Ground-space overlaps and the gap of a 5-state chain with a matrix-product ground state

On an infinite chain with the states |0⟩, |1⟩, |2⟩, |3⟩, |4⟩, Ω has amplitudes ⋯A(s₁)A(s₂)⋯, where
A(0) = [[0,1,0], [0,0,−1], [−2,0,0]]
A(1) = [[0,1,0], [0,0,1], [−1,0,0]]
A(2) = [[0,0,0], [0,2,0], [0,0,−1]]
A(3) = [[0,0,1], [−1,0,0], [0,1,0]]
A(4) = [[1,0,0], [0,−2,0], [0,0,−1]]
In H = Σhᵢ, each h projects 2 adjacent sites on the kernel of their density matrix in Ω. Bound the bulk gap Δ.

All bounds are rounded outwards (lower ones down, upper ones up). Percentages come from the printed bounds.

The entries of A(s₁)A(s₂) give the 2-site states that occur in Ω:
(1,1): −|03⟩ − |13⟩ − 2|30⟩ − |31⟩ + |44⟩
(1,2): 2|02⟩ − 2|04⟩ + 2|12⟩ − 2|14⟩ + |33⟩ + |40⟩ + |41⟩
(1,3): −|00⟩ + |01⟩ − |10⟩ + |11⟩ − |32⟩ − |34⟩ + |43⟩
(2,1): 2|00⟩ + |01⟩ − 2|10⟩ − |11⟩ − 2|23⟩ − |34⟩ + 2|43⟩
(2,2): −|03⟩ + |13⟩ + 4|22⟩ − 4|24⟩ − |30⟩ − |31⟩ − 4|42⟩ + 4|44⟩
(2,3): |02⟩ + |04⟩ − |12⟩ − |14⟩ − 2|20⟩ + 2|21⟩ − |33⟩ + 2|40⟩ − 2|41⟩
(3,1): −2|04⟩ − |14⟩ + 2|20⟩ + |21⟩ − |33⟩ + 2|40⟩ + |41⟩
(3,2): −2|00⟩ − 2|01⟩ − |10⟩ − |11⟩ − |23⟩ + 2|32⟩ − 2|34⟩ − |43⟩
(3,3): −2|03⟩ − |13⟩ + |22⟩ + |24⟩ − |30⟩ + |31⟩ + |42⟩ + |44⟩
They span 9 of 25 dimensions. Products of length 2 span all 3×3 matrices and 3 sites have exactly 9 zero-energy states. So on any longer stretch those differ only by their end indices, and Ω is the infinite chain's only one.

Lower bounds. Let εₘ be the least nonzero level of m consecutive terms with open ends. Terms more than 1 apart commute, so their products are ≥ 0, and ‖h‖ ≤ 1. Squaring the block and adding its translates, as Knabe did, then gives Δ ≥ (mεₘ − 1)/(m − 1), which no length below makes positive. A semidefinite program also finds a γ for which H² − γH splits into positive m-term pieces and positive distant products, so Δ ≥ γ.
m | largest matrix | εₘ ≥ | unknowns in the program | γ | seconds
2 | 42 | 0.1031 | 51 | fails (≈ −0.45) | 0.06
3 | 209 | 0.1019 | 2301 | 0.105 | 7

The transfer map E(X) = ΣA(s)XA(s)ᵀ is [[1,2,1], [1,8,2], [5,1,2]] on X₁₁,X₂₂,X₃₃ and [[−2,0,−1], [−1,0,1], [−3,1,−1]] on X₁₂,X₂₃,X₃₁ (likewise transposed). From (x − 9)(x² − 2x − 1)(x³ + 3x² − 2x − 3)² = 0 its top eigenvalue is λ = 9, with left eigenvector L = diag(1, 3, 1) and right R = diag(5, 17, 6). The next in modulus is −3.33, so the correlation length is 1.01.

Inner products of n-site ground states are entries of Eⁿ, here block by block:
E²: [[8,19,7], [19,68,21], [16,20,11]]; [[7,−1,3], [−1,1,0], [8,−1,5]]
E³: [[62,175,60], [192,603,197], [91,203,78]]; [[−22,3,−11], [1,0,2], [−30,5,−14]]
They fix δ = ‖G_XY G_YZ − G_XYZ‖, where G projects on the zero-energy states of adjacent stretches X, Y, Z. Following Fannes, Nachtergaele and Werner, cover the chain by blocks XY of m terms, s = |X| = |Z| sites apart. Each is at least εₘ(1 − G), and those projectors add up to an operator with gap at least 1 − 2δ. Averaging over the s placements gives Δ ≥ (s/m)εₘ(1 − 2δ):
2+1+2 sites: δ ≤ 0.754, no bound
2+2+2 sites: δ ≤ 0.24, Δ ≥ (2/3)·0.1019·0.52 ≥ 0.0353
Nachtergaele's martingale method instead sorts an excitation by the leftmost site Z at which it leaves the ground space. If YZ has n sites and m terms, X is infinite and δ√n < 1, then Δ ≥ εₘ(1 − δ√n)²/m:
∞+2+1 sites: δ ≤ 0.248, δ√3 ≤ 0.43, Δ ≥ 0.1031·0.57²/2 ≥ 0.0167
∞+3+1 sites: δ ≤ 0.0953, δ√4 ≤ 0.191, Δ ≥ 0.1019·0.809²/3 ≥ 0.0222

One site has density matrix [[55,9,0,0,0], [9,40,0,0,0], [0,0,210,0,−198], [0,0,0,38,0], [0,0,−198,0,215]]/558. A single mode Σₓe^(ikx)(Oₓ − ⟨O⟩)Ω is orthogonal to Ω, so Δ is at most its energy f/S, where f and S are the Fourier sums over all x of ⟨O₀†HOₓ⟩ and of the connected Cₓ = ⟨O₀†Oₓ⟩. Cₓ and S come from unrounded values. The 9 best distinct bounds from the |s⟩⟨t|, with k the best multiple of π/2 or π/3 for each O:
O | ⟨O⟩ | C₀, C₁, C₂ | f | k | S | Δ ≤
|0⟩⟨0| | 55/558 | 0.0889, 0.0170, 0.00564 | 0.0975 − 0.00733 cos k | 0 | 0.138 | 0.654
|0⟩⟨1| | 1/62 | 0.0714, −0.000658, −0.00641 | 0.07231 − 0.008258 cos k | π/3 | 0.08027 | 0.850
|0⟩⟨2| | 0 | 35/93, −2/279, 2/7533 | 0.4263 + 0.07346 cos k | π | 0.3858 | 0.915
|0⟩⟨3| | 0 | 19/279, 73/5022, 11/7533 | 0.06935 + 0.007945 cos k | 0 | 0.1006 | 0.769
|0⟩⟨4| | 0 | 215/558, −1/279, 0.0101 | 0.434 + 0.0828 cos k | π | 0.419 | 0.839
|3⟩⟨1| | 0 | 20/279, −26/2511, 65/22599 | 0.08209 − 0.01322 cos k | π | 0.1018 | 0.937
|3⟩⟨2| | 0 | 35/93, −17/2511, −5/7533 | 0.43887 + 0.075372 cos k | π | 0.38631 | 0.941
|3⟩⟨4| | 0 | 215/558, −1/2511, 14/7533 | 0.4472 + 0.08736 cos k | π | 0.3909 | 0.921
|4⟩⟨0| | 0 | 55/558, −1/279, 0.0101 | 0.1276 + 0.01963 cos k | π | 0.1319 | 0.819
Optimizing a plane wave of one tensor that replaces the A's on 1, 2, 3 sites (36, 180, 900 parameters, 6 s) gives Δ ≤ 0.134, 0.125, 0.125 at k = π.

So 0.105 ≤ Δ ≤ 0.125, a width of 16% of the upper bound. Overlapping blocks reach 28% of the upper bound, and the martingale method 18%.